A sum of squares for a Heisenberg magnet on a graph of seven sites and eleven bonds

Site i has spin sᵢ and spin vector Sᵢ (ħ = 1). Enclose the lowest eigenvalue E₀ of
  (a) H = S₁·S₂ + 2S₁·S₃ + 2S₂·S₄ + 2S₂·S₅ + S₃·S₄ + 2S₃·S₅ + 2S₃·S₆ + 2S₄·S₅ + 2S₄·S₇ + 2S₅·S₇ + S₆·S₇, with all spins 1/2
  (b) H = 2S₁·S₂ − S₁·S₃ + 2S₂·S₄ + S₂·S₅ + S₃·S₄ − S₃·S₅ − S₃·S₆ − S₄·S₅ + 2S₄·S₇ + S₅·S₇ + 2S₆·S₇, with all spins 1/2

Bounds are rounded outwards (lower ones down, upper ones up). Percentages come from the rounded numbers as printed.

(a) The aim is to write the energy as a constant plus squares A†A, whose means cannot be negative. Write [i j] for 4Sᵢ·Sⱼ. For spins ½, [i j]² = 3 − 2[i j] and [i j][j k] + [j k][i j] = 2[i k]. H is unchanged by the site permutation (1 6)(2 7). Average the ground state over the group that this generates, and write ≃ between operators that then have equal means. Let K = 4H ≃ 2[1 2] + 4[1 3] + 4[2 4] + 4[2 5] + [3 4] + 2[3 5] + 2[4 5], and take
  A₁ = 1 − [1 6] − 3[2 6] − 5[4 6] − 4[5 6] − 2[6 7]
    A₁² = 166 − 4[1 6] − 24[2 6] − 60[4 6] − 40[5 6] − 12[6 7] + 6[1 2] + 10[1 4] + 8[1 5] + 4[1 7] + 30[2 4] + 24[2 5] + 12[2 7] + 40[4 5] + 20[4 7] + 16[5 7] ≃ 166 − 4[1 6] − 20[1 7] − 50[1 4] − 32[1 5] − 6[1 2] + 50[2 4] + 40[2 5] + 12[2 7] + 40[4 5]
  A₂ = 8 + 2[4 7] + 2[5 7] + [6 7]
    A₂² = 91 + 24[4 7] + 24[5 7] + 14[6 7] + 8[4 5] + 4[4 6] + 4[5 6] ≃ 91 + 24[2 4] + 24[2 5] + 14[1 2] + 8[4 5] + 4[1 4] + 4[1 5]
  A₃ = 8 + 2[1 3] + [2 3] + [3 4] + 2[3 5] + 2[3 6]
    A₃² = 106 + 24[1 3] + 14[2 3] + 14[3 4] + 24[3 5] + 24[3 6] + 4[1 2] + 4[1 4] + 8[1 5] + 8[1 6] + 2[2 4] + 4[2 5] + 4[2 6] + 4[4 5] + 4[4 6] + 8[5 6] ≃ 106 + 48[1 3] + 14[2 3] + 14[3 4] + 24[3 5] + 4[1 2] + 8[1 4] + 16[1 5] + 8[1 6] + 2[2 4] + 4[2 5] + 4[1 7] + 4[4 5]
Let W = 2A₁² + 15A₂² + 10A₃², and compare it with the energy term by term:
operator | coefficient in W | in 120K
[1 2] | 2·(−6) + 15·14 + 10·4 = 238 | 240
[1 3] | 10·48 = 480 | 480
[2 4] | 2·50 + 15·24 + 10·2 = 480 | 480
[2 5] | 2·40 + 15·24 + 10·4 = 480 | 480
[3 4] | 10·14 = 140 | 120
[3 5] | 10·24 = 240 | 240
[4 5] | 2·40 + 15·8 + 10·4 = 240 | 240
[1 6] | 2·(−4) + 10·8 = 72 | 0
[1 7] | 2·(−20) + 10·4 = 0 | 0
[1 4] | 2·(−50) + 15·4 + 10·8 = 40 | 0
[1 5] | 2·(−32) + 15·4 + 10·16 = 156 | 0
[2 7] | 2·12 = 24 | 0
[2 3] | 10·14 = 140 | 0
1 | 2·166 + 15·91 + 10·106 = 2757 | 0
So 120K ≃ W − 2757 + 2[1 2] − 20[3 4] − 72[1 6] − 40[1 4] − 156[1 5] − 24[2 7] − 140[2 3]. As ⟨W⟩ ≥ 0 and each bracket is −3 or 1, 4E₀ ≥ (−2757 − 6 − 20 − 72 − 40 − 156 − 24 − 140)/120 = −643/24 ≥ −26.7917.

For an upper bound, take the state with
  S₁ + S₄ + S₅ + S₆ (spin 2) and S₂ + S₃ + S₇ (spin 3/2) coupled to spin 1/2 up, with scalar product −9/2 and ⟨S₁ᶻ⟩ = ⟨S₄ᶻ⟩ = ⟨S₅ᶻ⟩ = ⟨S₆ᶻ⟩ = 1/4, ⟨S₂ᶻ⟩ = ⟨S₃ᶻ⟩ = ⟨S₇ᶻ⟩ = −1/6
In a group of sites at its largest spin p, Sᵢ acts as sᵢ/p times the group's spin, and an inner bond gives sᵢsⱼ. The moments follow from a rule: if spins p and q are coupled to total spin S with Sᶻ = S, the first has the mean z component [S(S+1) + p(p+1) − q(q+1)]/(2S + 2). This gives ⟨H⟩ = −3/8 + 2·(−3/8) + 2·(−3/8) + 2·(−3/8) − 3/8 + 2·(−3/8) + 2·(−3/8) + 2·(1/4) + 2·(−3/8) + 2·(−3/8) − 3/8 = −47/8 = −5.875.

Hence −6.6980 ≤ E₀ ≤ −5.875, a gap of 14% of the trial energy's depth below the spectrum's mean (at 0). Numerically (uncertified) E₀ ≈ −6.2782, so the lower bound has 51% of the slack.

(b) Average as before. Let K = 4H ≃ 4[1 2] − 2[1 3] + 4[2 4] + 2[2 5] + [3 4] − [3 5] − [4 5], and take
  A₁ = 7 − [2 5] − 3[3 5] − 4[4 5]
    A₁² = 127 − 16[2 5] − 60[3 5] − 88[4 5] + 6[2 3] + 8[2 4] + 24[3 4]
  A₂ = 8 + 2[1 2] + 2[2 4] + [2 5]
    A₂² = 91 + 24[1 2] + 24[2 4] + 14[2 5] + 8[1 4] + 4[1 5] + 4[4 5]
  A₃ = 3 + [3 4] − 2[3 6] − 2[4 6]
    A₃² = 36 + 12[3 4] − 24[3 6] − 24[4 6] ≃ 36 + 12[3 4] − 24[1 3] − 24[1 4]
  A₄ = 5 − 3[3 6] + [6 7]
    A₄² = 55 − 48[3 6] + 8[6 7] − 6[3 7] ≃ 55 − 48[1 3] + 8[1 2] − 6[2 3]
Let W = 3A₁² + 29A₂² + 9A₃² + 3A₄²:
operator | in W | in 180K
[1 2] | 29·24 + 3·8 = 720 | 720
[1 3] | 9·(−24) + 3·(−48) = −360 | −360
[2 4] | 3·8 + 29·24 = 720 | 720
[2 5] | 3·(−16) + 29·14 = 358 | 360
[3 4] | 3·24 + 9·12 = 180 | 180
[3 5] | 3·(−60) = −180 | −180
[4 5] | 3·(−88) + 29·4 = −148 | −180
[2 3] | 3·6 + 3·(−6) = 0 | 0
[1 4] | 29·8 + 9·(−24) = 16 | 0
[1 5] | 29·4 = 116 | 0
1 | 3·127 + 29·91 + 9·36 + 3·55 = 3509 | 0
So 180K ≃ W − 3509 + 2[2 5] − 32[4 5] − 16[1 4] − 116[1 5]. Thus 4E₀ ≥ (−3509 − 6 − 32 − 16 − 116)/180 = −3679/180 ≥ −20.4389.

For an upper bound, take the state with
  S₁ + S₄ + S₅ + S₆ (spin 2) and S₂ + S₇ (spin 1) coupled to spin 1 up, with scalar product −3 and ⟨S₁ᶻ⟩ = ⟨S₄ᶻ⟩ = ⟨S₅ᶻ⟩ = ⟨S₆ᶻ⟩ = 3/8, ⟨S₂ᶻ⟩ = ⟨S₇ᶻ⟩ = −1/4
  S₃ᶻ = 1/2
A bond between separate factors of the state gives ⟨Sᵢᶻ⟩⟨Sⱼᶻ⟩. This gives ⟨H⟩ = 2·(−3/8) − (3/8)·(1/2) + 2·(−3/8) − 3/8 + (1/2)·(3/8) − (1/2)·(3/8) − (1/2)·(3/8) − 1/4 + 2·(−3/8) − 3/8 + 2·(−3/8) = −35/8 = −4.375.

Hence −5.1098 ≤ E₀ ≤ −4.375, a gap of 17% of the trial energy's depth below the spectrum's mean (at 0). Numerically E₀ ≈ −4.8809, so the upper bound has 69% of the slack.